Free energy of the Ising ferromagnet on the honeycomb lattice with third neighbours

The infinite honeycomb lattice with third neighbours has sites A and B in each cell (x,y). The bonds are A–B, A–B(−1,0), A–B(0,−1), A–B(−1,−1), A–B(−1,1), A–B(1,−1) and their translates, where a bare letter means cell 0. Each site has a spin + or −, and δᵢⱼ is 1 for equal spins and 0 otherwise. The Boltzmann weight has a factor (6/5)^δᵢⱼ for each bond. Up to a shift of the energy's zero, that is H = −ΣJσᵢσⱼ with βJ = 0.091. Z sums these weights on a box of N sites with free boundaries. Bound p = lim (ln Z)/N, which is −βf per site.

Bounds are rounded outwards (lower ones down, upper ones up). Gaps and percentages come from the printed numbers.

The best product state found is uniform. By Gibbs–Bogoliubov, p is at least any state's entropy plus its mean log weight, here ln 2 + (3/2) ln(6/5), so p ≥ 0.9666.

Order the sites by y, then x, then letter, and write the weight as a product of one factor W per site, which depends on that site and on a few earlier ones, its shield. Summing over the last site turns its W into a number R(shield), and so on backwards, so each site multiplies Z by between min R and max R. Moving a positive factor from some sites in one W to their translates in another leaves p unchanged, and can make R more even. Each site is numbered 0, and its shield 1, 2, … is the first k of its list, but always includes those before the semicolon, with which it interacts.
A: B(−1,0), B(1,−1), B(0,−1), B(−1,−1); A(1,−1), B(−2,0), B(2,−1), A(2,−1), A(−1,0), A(3,−1), A(−2,0), B(3,−1)
B: A, A(1,−1); B(−1,0), B(2,−1), B(1,−1), B(0,−1), B(−2,0), A(2,−1), A(3,−1), A(−1,0), B(3,−1), B(4,−1)
Shield states are listed up to reversing all spins.

With nothing moved, only the sites that interact with site 0 matter.
A: W = (6/5)^(δ₀₁ + δ₀₂ + δ₀₃ + δ₀₄), so R(++++) = 1296/625 + 1 = 1921/625, R(++−−) = R(+−+−) = R(+−−+) = 2×36/25 = 72/25, and otherwise R = 366/125.
B: W = (6/5)^(δ₀₁ + δ₀₂), so R(++) = 36/25 + 1 = 61/25, R(+−) = 2×6/5 = 12/5.
Hence 72/25 × 12/5 ≤ e^(2p) ≤ 1921/625 × 61/25, and 0.966 ≤ p ≤ 1.008.

At k = 3, move factors from 2,3 of A to 0,3 of B and 3,4 of A to 0,3 of B.
A: W = (6/5)^(δ₀₁ + δ₀₂ + δ₀₃ + δ₀₄) · (42/43)^(δ₂₃ + δ₃₄), so R(++++) = 1.978 + 0.954 = 2.932, R(+++−) = R(+−++) = 1.688 + 1.172 = 2.860, R(++−+) = 1.728 + 1.200 = 2.928, R(++−−) = R(+−−+) = 2×1.4065 = 2.813, R(+−+−) = 2×1.440 = 2.880, R(+−−−) = 1.1448 + 1.6486 ≈ 2.793.
B: W = (6/5)^(δ₀₁ + δ₀₂) · (43/42)^(2δ₀₃), so R(+++) = 1.509 + 1 = 2.509, R(++−) = 1.440 + 1.048 = 2.488, R(+−+) = R(+−−) = 1.258 + 1.200 = 2.458.
Hence, rounding outwards, 2.793 × 2.457 ≤ e^(2p) ≤ 2.933 × 2.510, and 0.963 ≤ p ≤ 0.999.

At k = 5, move factors from 1,3 of A to 0,5 of B; 2,3 of A to 0,3 of B; 3,4 of A to 0,3 of B and 1,2 of B to 0,5 of A.
A: W = (6/5)^(δ₀₁ + δ₀₂ + δ₀₃ + δ₀₄) · (57/58)^(δ₁₃ + δ₂₃ + δ₃₄) · (77/76)^δ₀₅, so R(+++++) = 2.943, R(++++−) = 2.930, R(+++−+) = R(+−+++) = R(+−−−−) = 2.850, R(+++−−) = R(+−++−) = R(+−−−+) = 1.669 + 1.174 = 2.843, R(++−++) = 1.751 + 1.200 = 2.951, R(++−+−) = 2.944, and otherwise R = 2.849.
B: W = (6/5)^(δ₀₁ + δ₀₂) · (58/57)^(2δ₀₃ + δ₀₅) · (76/77)^δ₁₂, so R(+++++) = R(+++−+) = 1.497 + 0.987 = 2.484, R(++++−) = R(+++−−) = 1.472 + 1.004 = 2.476, R(++−++) = R(++−−+) = 1.446 + 1.022 = 2.468, R(++−+−) = R(++−−−) = 1.421 + 1.040 = 2.461, R(+−++−) = R(+−+−−) = R(+−−++) = R(+−−−+) = 1.2425 + 1.2211 ≈ 2.464, and otherwise R = 2.464.
Hence, rounding outwards, 2.843 × 2.461 ≤ e^(2p) ≤ 2.951 × 2.485, and 0.972 ≤ p ≤ 0.997.

Next, arbitrary moved factors are optimized for each side separately, the lower one by a local search. The upper bound is then the Markov entropy decomposition, which replaces the entropy per site by that of a site given its shield. Gaps are relative to Δ = p − 0.9666, the gain over uniformly random states, which is 0.0128 at the midpoint of the best bounds.
k | shield states | p ≥ | p ≤ | gap/Δ | time
2 | 10 | 0.966 | 1.008 | 328% | 0.04 s
3 | 12 | 0.966 | 0.997 | 242% | 0.04 s
4 | 16 | 0.966 | 0.993 | 211% | 0.04 s
5 | 32 | 0.974 | 0.986 | 94% | 0.06 s
6 | 64 | 0.9746 | 0.9844 | 77% | 0.06 s
8 | 256 | 0.9786 | 0.9803 | 13% | 0.1 s
10 | 1,024 | 0.97915 | 0.97968 | 4.1% | 0.7 s
12 | 4,096 | 0.97934 | 0.97948 | 1.1% | 14 s

Adding A(1,−1) for A and B(1,−1) for B at k = 5 divides the gap by 2.3, while adding B(2,−1) for B at k = 4 removes 13% of it. The table's lower bounds first beat the product state's at k = 5. The Bethe approximation, 0.97908, lies 2.0% of Δ below the best lower bound. At k = 8, the upper bound is 1.008 with nothing moved, no better with one-site factors, 0.9804 with pairs, no better with triples and 0.9803 with four-site factors, as with all factors.

The local distribution that attains the k = 12 upper bound has, uncertified, ⟨δᵢⱼ⟩ = 0.549, against 0.500 in the product state. With the weight (6/5)^(δᵢⱼ) changed to w^(δᵢⱼ), w = 20/17 gives p ≤ 0.94707 and w = 153/125 gives p ≤ 1.01225. As p is convex in ln w, with slope 3⟨δᵢⱼ⟩, chords to p ≥ 0.97934 prove 0.543 ≤ ⟨δᵢⱼ⟩ ≤ 0.554, averaged over bonds. For the entropy s = p − 3⟨δᵢⱼ⟩ ln(6/5) that means 0.6763 ≤ s ≤ 0.6825, out of ln 2 = 0.693.